The order of the 1s 2ℓ levels of charges −1, −1, +6 with masses 1, 1, ∞ in a plane

Particles 1, 2 and 3 have charges −1, −1, +6 and masses 1, 1, ∞, and move in a continuous plane, with 1/r potentials. The first two are identical, with spin ½. With ħ = 1,
H = p₁²/2 + p₂²/2 − 6/r₁ − 6/r₂ + 1/r₁₂,
where r₁ and r₂ are measured from particle 3.
Without the repulsion, the lowest ³S, the second ¹S, the lowest ³P and the lowest ¹P levels coincide, in the shell 1s 2ℓ. Here S means angular momentum 0 with even parity under reflection, and P angular momentum 1. The superscripts 1 and 3 mean symmetry and antisymmetry in the positions of 1 and 2. In all these sectors the continuum starts at E∞ = −72, the 1s energy of the pair (1, 3). Prove in which order the levels lie, by enclosing their binding energies B = E∞ − E.

Bounds and intervals are rounded outwards (lower ends down, upper ends up). So are the percentages, which come from the printed intervals.

First-order perturbation theory, which proves no order, starts from B = 8.000 and raises the energies by these amounts:
level | direct repulsion | exchange | B
³S | 2.345 | −0.249 | 5.904
¹S | 2.345 | 0.249 | 5.406
³P | 2.764 | −0.207 | 5.443
¹P | 2.764 | 0.207 | 5.029
It suggests the energy order ³S < ³P < ¹S < ¹P.

A proof needs an upper bound on one level to fall below a lower bound on another. Bazley's projection replaces 1/r₁₂ by the inverse of the matrix of r₁₂ on j hydrogenic states, which by Cauchy–Schwarz lowers every level. It bounds B for each level and for the next one of its sector:
level | j | B ≤ | next level's B ≤ | exponents of r₁, r₂ in its trial function
³S | 5 | 6.231 | 2.180 | (12, 4.3) (14, 14)
¹S | 7 | 6.182 | 2.180 | (12, 5.6) (23, 23)
³P | 5 | 5.948 | 2.130 | (12, 5.6) (14, 14)
¹P | 5 | 5.893 | 2.130 | (12, 5.6) (14, 14)

With ρ the bound on the next level, Temple's inequality E ≥ ⟨H⟩ − σ²/(ρ − ⟨H⟩) turns a function of small variance σ² into a lower bound, and Lehmann's method picks the best one. Rayleigh–Ritz gives the upper bound. The functions are those exponentials times angular factors and polynomials of degree up to Ω in r₁, r₂, r₁₂, with exact cusps. Some exponents were tuned beforehand with dozens of terms, which the times leave out. Brackets give the best interval for B so far, Bazley's bound included. A level is refined, up to Ω = 11 or 380 terms, only while its interval overlaps another's, and otherwise keeps its last one.
Ω = 2 (up to 5 terms, 0.05 s): ³S [5.925, 6.231], ¹S [3.455, 6.182], ³P [5.528, 5.948], ¹P [5.260, 5.893]. In energy, this puts ³S below ¹P.
Ω = 3 (up to 15 terms, 0.1 s): ³S [6.002, 6.026], ¹S [5.579, 6.182], ³P [5.615, 5.721], ¹P [5.378, 5.490]. In energy, this puts ³S below ³P; ¹S below ¹P; ³P below ¹P.
Ω = 4 (up to 37 terms, 0.2 s): ³S [6.00324, 6.00419], ¹S [5.645, 5.743], ³P [5.6197, 5.6270]. In energy, this puts ³S below ¹S; ¹S below ³P.

So the energies obey ³S < ¹S < ³P < ¹P. Between neighbours whose order is proved, B falls by 4.3 to 6.0% from ³S to ¹S, 0.31 to 2.2% from ¹S to ³P and 2.3 to 4.5% from ³P to ¹P. First order misplaces ³P below ¹S. Upper bounds on the energies alone would have put, for example, ³P below ¹S at Ω = 3.